24 spin-polarized electrons on Haldane's sphere at 2l = 49 with V₁ repulsion

N = 24 spin-polarized electrons share the 50 orbitals of one Landau level on a sphere, a finite shell with l = 49/2. That is the value 2l = 2 N + 1 of the anti-Pfaffian ν = 1/2 state. With n_m the number of pairs of angular momentum 2l − m (m odd), and Haldane's pseudopotentials V_m as coefficients,
H = n₁.
Bound the ground-state energy E.

Bounds are rounded outwards (lower ones down, upper ones up), and the certificate's constant down. Gaps come from the printed numbers, and the shares of the excess are rounded to sum to 100%.

The 25 numbers n_m ≥ 0 sum to 276. Spread evenly over the pair states they give 21.85, the mean energy of all 1.2×10¹⁴ states. The occupations 10000111111100000000011111111100000000011111100001 of the L_z orbitals give E ≤ 13.38. An unrestricted determinant (0.9 s) gives E ≤ 12.13. Gaps to the best upper bound are given as shares of the 9.72 gained below that mean.

Minimizing ⟨H⟩ over mean n_m, under conditions that every state obeys, bounds E from below. The rank-k density multipole has the square G_k = 24 + 2 Σ R_k(m) n_m ≥ 0, where the 6j symbol in R_k(m) = 50(−1)^m{49/2 49/2 49−m; 49/2 49/2 k} makes it a polynomial in x = (49 − m)(50 − m)/1249.5 − 1: R₁ = x, R₂ = (2499 x² + 2 x − 833)/1664.
The G_k with k ≤ 16 leave the bound at the trivial 0.
Each row gives the bound, and the multipole that its minimum violates most, both from unrounded n_m.
conditions | E ≥ | gap | worst multipole | time
G_k, k ≤ 16 | 0.00 | 125% | G₁₇ = −39 | 30 ms
G_k, k ≤ 20 | 0.51 | 120% | G₂₁ = −12 | 0.2 s
G_k, k ≤ 28 | 0.59 | 119% | G₃₁ = −14 | 0.5 s
G_k, k ≤ 49 | 0.60 | 119% | all ≥ 0 | 0.7 s

A rounded certificate for the full linear program subtracts
0.1986 G₁ + 0.2661 G₂ + 0.2652 G₃ + 0.2102 G₄ + 0.1323 G₅ + 0.0612 G₆ + 0.0173 G₇ + 0.0095 G₁₃ + 0.0315 G₁₄ + 0.0647 G₁₅ + 0.092 G₁₆ + 0.1047 G₁₇ + 0.0934 G₁₈ + 0.068 G₁₉ + 0.0355 G₂₀ + 0.0111 G₂₁ + 0.0012 G₂₅ + 0.0008 G₃₁ + 0.0001 G₃₄
from H, leaving the constant −39.92160 and pair energies ≥ 0.14663. So E ≥ 276·0.14663 − 39.92160 ≥ 0.54. The best trial state's excess of 11.59 over that sits, by unrounded values, in G₄ (14%), G₅ (12%), G₃ (11%), G₁₇ (9%), G₁₆ (8%) and G₁₈ (7%), with the other 39% in smaller terms. The unrounded certificate, which isn't printed, proves the stronger 0.60.

For cubic O, O†O + OO† has no three-body part, so it constrains the n_m too. Its positivity for O = a†a†a† (T1: 69 blocks up to 8×8, 0.3 s) gives 4.01 (gap 84%). Adding O = a†a†a (T2: 73 blocks up to 25×25, 1 s) gives 7.06 (gap 52%). In all, 7.06 ≤ E ≤ 12.13, with the lower bound from the run with T2, whose own certificate isn't printed.

The mean n_m for m ≤ 19 at each optimum, and the structure factor from all the unrounded n_m (uncertified):
m | x | spread evenly | linear program | + T1, T2 | best trial
1 | 0.88 | 21.85 | 0.60 | 7.06 | 12.12
3 | 0.73 | 20.95 | 51.96 | 35.68 | 27.48
5 | 0.58 | 20.05 | 12.00 | 19.62 | 21.68
7 | 0.45 | 19.15 | 0.49 | 12.27 | 14.87
9 | 0.31 | 18.25 | 28.48 | 16.52 | 16.69
11 | 0.19 | 17.35 | 15.68 | 22.73 | 20.17
13 | 0.07 | 16.45 | 32.17 | 19.38 | 19.91
15 | −0.05 | 15.55 | 3.77 | 16.51 | 16.63
17 | −0.15 | 14.64 | 27.61 | 12.62 | 13.23
19 | −0.26 | 13.74 | 0 | 11.99 | 11.83
G_k/24 for k = 1, …, 12, linear program: 0, 0, 0, 0, 0, 0, 0, 2.18, 3.28, 1.44, 2.16, 0.32.
+ T1, T2: 0.0007, 0.03, 0.07, 0.14, 0.23, 0.37, 0.65, 1.54, 1.97, 1.25, 0.89, 0.67.
Best trial: 0.04, 0.11, 0.21, 0.32, 0.42, 0.53, 0.61, 1.24, 1.43, 0.77, 0.70, 0.66.

Adding ⟨H⟩ ≤ 12.13 and extremizing each quantity proves that every ground state has 19.75 ≤ ⟨n₃⟩ ≤ 36.95, 3.33 ≤ ⟨G₉⟩ ≤ 72.05 and G₁ ≤ 29.0. As L(L + 1) = 624.75 G₁, its angular momentum is L ≤ 134, out of a possible 312.